Cutting a ring of 9 sites into fragments: lower bounds in the Hubbard model

The nine sites have one orbital each, and the nine bonds are 1–2–…–9 and 1–9. The Hamiltonian is H = −t Σ hᵢⱼ + U Σ nᵢ↑nᵢ↓, where hᵢⱼ = Σσ (c†ᵢσ cⱼσ + h.c.) hops along a bond. Here t = 1 and U = 4, so energies are in units of t.

We bound E₀, the lowest energy of this finite lattice model with seven electrons, using interacting pieces of at most four sites.

Bounds are rounded outwards (lower ones down, upper ones up). Gaps and percentages come from the printed numbers.

From above, the best determinant found gives −5.625 and a Lanczos vector of spin 1/2 over 10,584 determinants gives E₀ ≤ −6.969, with a hopping energy of −9.03. For a lower bound, put xᵢ = nᵢ − 1 and qᵢ = xᵢ²/2. Since Σxᵢ = −2, the on-site terms equal 4Σqᵢ − 4, and any multiple μ(Σxᵢ + 2) can be subtracted. If H is cut into pieces, E₀ is at least the sum of their lowest eigenvalues, each taken over all electron numbers N and spins S (Anderson's bound).

Start with the stars (a site and its neighbours). Each term is shared equally among those of the nine pieces that contain it. Here μ = −1.2, which leaves a constant of −1.6. Like pieces share a row.

piece | how many | N, S | energy ≥
−0.5(h₁₂ + h₂₃) + (4/3)(q₁ + q₂ + q₃) + 0.4(x₁ + x₂ + x₃) | 9 | 2, 0 | −0.817

So E₀ ≥ −1.6 − 9×0.817 = −8.953. The pieces' ground states disagree: ⟨q₁⟩ is 0.203 in {1, 2, 9} but 0.225 in {1, 8, 9} (the symmetry-averaged trial state has 0.168). Moving a little of a term to the piece where it contributes the higher energy raises the sum.

The next table tunes the shares, then adds a free-electron piece that spans the whole graph (its minimum is −Σ|one-electron levels|), and then lets overlapping pieces trade terms Sᵢ·Sⱼ, xᵢxⱼ and longer hops that cancel in the sum. Each entry has its own tuned μ.

pieces | how many | sites in each | equal | tuned | free piece | trades | gap/hopping energy | seconds
bonds | 9 | 2 | −10.19 | −10.19 | −9.29 | −9.29 | 26% | 0.07
stars | 9 | 3 | −8.88 | −8.66 | −8.58 | −8.09 | 12% | 0.1
connected sets of four | 9 | 4 | −8.29 | −7.96 | −7.96 | −7.77 | 8.9% | 0.2

For the connected sets of four, the three steps remove 25%, 0% and 14% of the equal shares' gap.

Here is a whole certificate on the connected sets of four, with the shares from the column “trades” rounded. Here μ = −1.4, which leaves a constant of −1.2. Copies are images under the symmetries of H. A piece's slack is its mean in the symmetry-averaged trial state less its bound.

piece | copies | N, S | energy ≥ | slack
−0.29(h₁₂ + h₃₄) + 0.02(h₁₃ + h₂₄) − 0.1h₁₄ − 0.35h₂₃ + 0.34(q₁ + q₄) + 1.66(q₂ + q₃) + 0.06(x₁ + x₄) + 0.62(x₂ + x₃) − 0.22(x₁x₂ + x₃x₄) + 0.44x₂x₃ − 0.07(S₁·S₂ + S₃·S₄) + 0.14S₂·S₃ | 9 | 2, 0 | −0.618 | 0.079
−0.07(h₁₂ + h₁₉ + h₂₃ + h₃₄ + h₄₅ + h₅₆ + h₆₇ + h₇₈ + h₈₉) − 0.04(h₁₃ + h₁₈ + h₂₄ + h₂₉ + h₃₅ + h₄₆ + h₅₇ + h₆₈ + h₇₉) + 0.1(h₁₄ + h₁₇ + h₂₅ + h₂₈ + h₃₆ + h₃₉ + h₄₇ + h₅₈ + h₆₉) + 0.04(x₁ + x₂ + x₃ + x₄ + x₅ + x₆ + x₇ + x₈ + x₉) | 1 | free | −1.122 | 0.208

So E₀ ≥ −1.2 − 9×0.618 − 1.122 = −7.884. The slacks of all copies add up to 0.919, which is this certificate's gap up to rounding, and 77% of that lies in the piece on {1, 2, 3, 4} and its images. The best entry in the table of all the cuts gives −7.77 ≤ E₀ ≤ −6.969.